Order of two Bloch levels at Γ in a simple cubic lattice with space group Pn3̄m

A particle in the infinite continuum has H = −∇² + V, with

V = −0.8 C₁ − 0.5 C₂
C₁ = cos 2x sin y sin z + cyclic
C₂ = sin 2x sin 2y cos z + cyclic

Lengths are in units of a/2π and energies of (2πħ/a)²/2m, for a cube of side a. Reciprocal vectors G = (h, j, l) have integer entries, and |G|² = h² + j² + l².

At Bloch vector k = (0, 0, 0), sector A is even under (x, y, z) → (x, −z + π, −y + π) and (y, x, z), and odd under (−x, y + π, z + π). Sector B is even under (−x, y + π, z + π) and (x, z, y), and odd under (x + π, y + π, −z). Bound their lowest levels, E_A and E_B, and Δ = E_B − E_A. “+ cyclic” adds the two images, under x → y → z → x, of all the terms before it in its sum.

Bounds are rounded outwards (lower ones down, upper ones up), and each term in a sum's upper bound is rounded up. Percentages and bounds on Δ come from the printed numbers.

Term by term V ≥ −(0.8×3 + 0.5×3) = −3.9, and subdividing the cell proves V ≥ v = −1.36.

Sector A has symmetrized waves of kinetic energy 1, 3, 5, …, of which eight are needed.

function | kinetic energy t | mean square
f₁ = sin x + sin y + sin z | 1 | 3/2
f₂ = sin x sin y sin z | 3 | 1/8
f₃ = cos 2x sin y + cos 2x sin z + cyclic | 5 | 3/2
f₄ = sin 2x cos y cos z + cyclic | 6 | 3/8
f₅ = cos 2x cos 2y sin z + cyclic | 9 | 3/8
f₆ = sin 3x sin y sin z + cyclic | 11 | 3/8
f₇ = sin 2x sin 2y sin 2z | 12 | 1/8
f₈ = cos 3x sin 2y cos z + cos 3x cos y sin 2z + cyclic | 14 | 3/4

C₁f₁ = −(3/2) f₂ + (1/2) f₃ − f₅ + (1/2) f₆
C₂f₁ = f₄ + (3/2) f₇ − (1/2) f₈
Vf₁ = 1.2 f₂ − 0.4 f₃ − 0.5 f₄ + 0.8 f₅ − 0.4 f₆ − 0.75 f₇ + 0.25 f₈

So f₁ has energy θ = 1, and squared couplings (after normalization) w₂ = 1.2²/12 = 0.12, w₃ = 0.4² = 0.16, w₄ = 0.5²/4 = 0.0625, w₅ = 0.8²/4 = 0.16, w₆ = 0.4²/4 = 0.04, w₇ = 0.75²/12 = 0.046875 and w₈ = 0.25²/2 = 0.03125. W = V − v is nonnegative with mean 1.36 in f₁, so Cauchy–Schwarz gives W ≥ |Wf₁⟩⟨Wf₁|/⟨f₁, Wf₁⟩ (Aronszajn). This rank-one term lifts the lowest level of −∇² + v from −0.36 to at least E, for any E between that and the next level, 1.64, at which Σ w/(t + v − E) ≤ 1.36²/(E + 0.36) − 1.36. At E = 0.78 the left side is 0.12/0.86 + 0.16/2.86 + 0.0625/3.86 + 0.16/6.86 + 0.04/8.86 + 0.046875/9.86 + 0.03125/11.86 ≤ 0.140 + 0.056 + 0.017 + 0.024 + 0.005 + 0.005 + 0.003 = 0.250 and the right is at least 0.262, so E_A ≥ 0.78. V averages 0 in f₂, so f₁ + u f₂ has energy (1 + 0.2 u + 0.25 u²)/(1 + (1/12) u²), and u = −0.58 gives E_A ≤ 0.95.

Sector B starts at t = 1, 2, 3, …, of which eight are needed.

function | t | mean square
g₁ = cos x | 1 | 1/2
g₂ = cos x sin y sin z | 3 | 1/8
g₃ = sin x sin 2y cos z + sin x cos y sin 2z | 6 | 1/4
g₄ = sin 2y sin 2z | 8 | 1/4
g₅ = sin 2x cos 2y sin z + sin 2x sin y cos 2z | 9 | 1/4
g₆ = cos 3x sin y sin z | 11 | 1/8
g₇ = cos 2x sin 2y sin 2z | 12 | 1/8
g₈ = sin 3x sin 2y cos z + sin 3x cos y sin 2z | 14 | 1/4

C₁g₁ = (1/2) g₂ + (1/2) g₅ + (1/2) g₆
C₂g₁ = (1/2) g₃ + (1/2) g₄ + (1/2) g₇ + (1/2) g₈
Vg₁ = −0.4 g₂ − 0.25 g₃ − 0.25 g₄ − 0.4 g₅ − 0.4 g₆ − 0.25 g₇ − 0.25 g₈

Here θ = 1, and w₂ = 0.4²/4 = 0.04, w₃ = 0.25²/2 = 0.03125, w₄ = 0.25²/2 = 0.03125, w₅ = 0.4²/2 = 0.08, w₆ = 0.4²/4 = 0.04, w₇ = 0.25²/4 = 0.015625 and w₈ = 0.25²/2 = 0.03125. Now W has mean 1.36, and E = 0.63 lies between −0.36 and 0.64. The sum is 0.04/1.01 + 0.03125/4.01 + 0.03125/6.01 + 0.08/7.01 + 0.04/9.01 + 0.015625/10.01 + 0.03125/12.01 ≤ 0.040 + 0.008 + 0.006 + 0.012 + 0.005 + 0.002 + 0.003 = 0.076, against 1.36²/0.99 − 1.36 ≥ 0.508, so E_B ≥ 0.63. V averages 0 in g₂, so g₁ + u g₂ has energy (1 − 0.2 u + 0.75 u²)/(1 + 0.25 u²), and u = 0.2 gives E_B ≤ 0.99.

So far −0.32 ≤ Δ ≤ 0.21, which leaves the order open. Now let P project on a sector's n functions of least kinetic energy, listed above or not. Ritz's upper bound ignores the rest. Schur's lower bound keeps the couplings to them, but lowers V to −1.36 among them. Aronszajn's lowers W = V + 1.36 ≥ 0 to WP(PWP)⁻¹PW, and also bounds the second level, which Temple's inequality needs.

sector | n | Ritz (upper) | Schur | Aronszajn | Temple | (upper − best lower)/splitting | time
A | 1 | 1.00 | 0.75 | 0.78 | 0.24 | 311% | 5 ms
A | 3 | 0.916 | 0.871 | 0.872 | 0.772 | 62% | 5 ms
A | 7 | 0.8858 | 0.8781 | 0.8782 | 0.8460 | 11% | 6 ms
A | 16 | 0.879090 | 0.879040 | 0.879041 | 0.878530 | 0.069% | 6 ms
A | 36 | 0.87904375 | 0.87904358 | 0.87904358 | 0.87904036 | 0.00024% | 9 ms
B | 1 | 1.00 | 0.63 | 0.63 | no bound | 524% | 5 ms
B | 3 | 0.981 | 0.942 | 0.943 | 0.726 | 54% | 5 ms
B | 7 | 0.974 | 0.945 | 0.946 | 0.758 | 40% | 6 ms
B | 17 | 0.9525 | 0.9493 | 0.9494 | 0.9156 | 4.4% | 7 ms
B | 40 | 0.949704 | 0.949688 | 0.949688 | 0.949290 | 0.023% | 10 ms
B | 88 | 0.94968920 | 0.94968915 | 0.94968915 | 0.94968763 | 7.1×10⁻⁵% | 25 ms

Hence 0.07064540 ≤ Δ ≤ 0.07064562, and A is lower. Among all the levels at this k (uncertified), E_A is band 2 and E_B is shared by bands 5 to 7.

First-order perturbation theory gives Δ = 0, missing the splitting. Second order gives 1 − 0.12/2 − 0.16/4 − 0.0625/5 − 0.16/8 − 0.04/10 − 0.046875/11 − 0.03125/13 ≈ 0.85683 for A, which is provably too low, by about 31% of |Δ|. For B it gives 1 − 0.04/2 − 0.03125/5 − 0.03125/7 − 0.08/8 − 0.04/10 − 0.015625/11 − 0.03125/13 ≈ 0.95146, which is provably too high, by about 2.5% of |Δ|.

Against E_A ≈ 0.879044, at n = 7 the Ritz value, 0.885764, is 0.006720 too high and the Schur bound, 0.878143, is 0.000901 too low. The omitted part of the state has mean kinetic energy 13 and mean potential 0.03 (uncertified), where the bound assumes −1.36. Giving every omitted function the least of their kinetic energies, 12, makes the Schur bound 0.877396, which multiplies its error by 1.8. Using the floor −3.9 instead makes the Schur bound 0.875705, which multiplies its error by 3.7.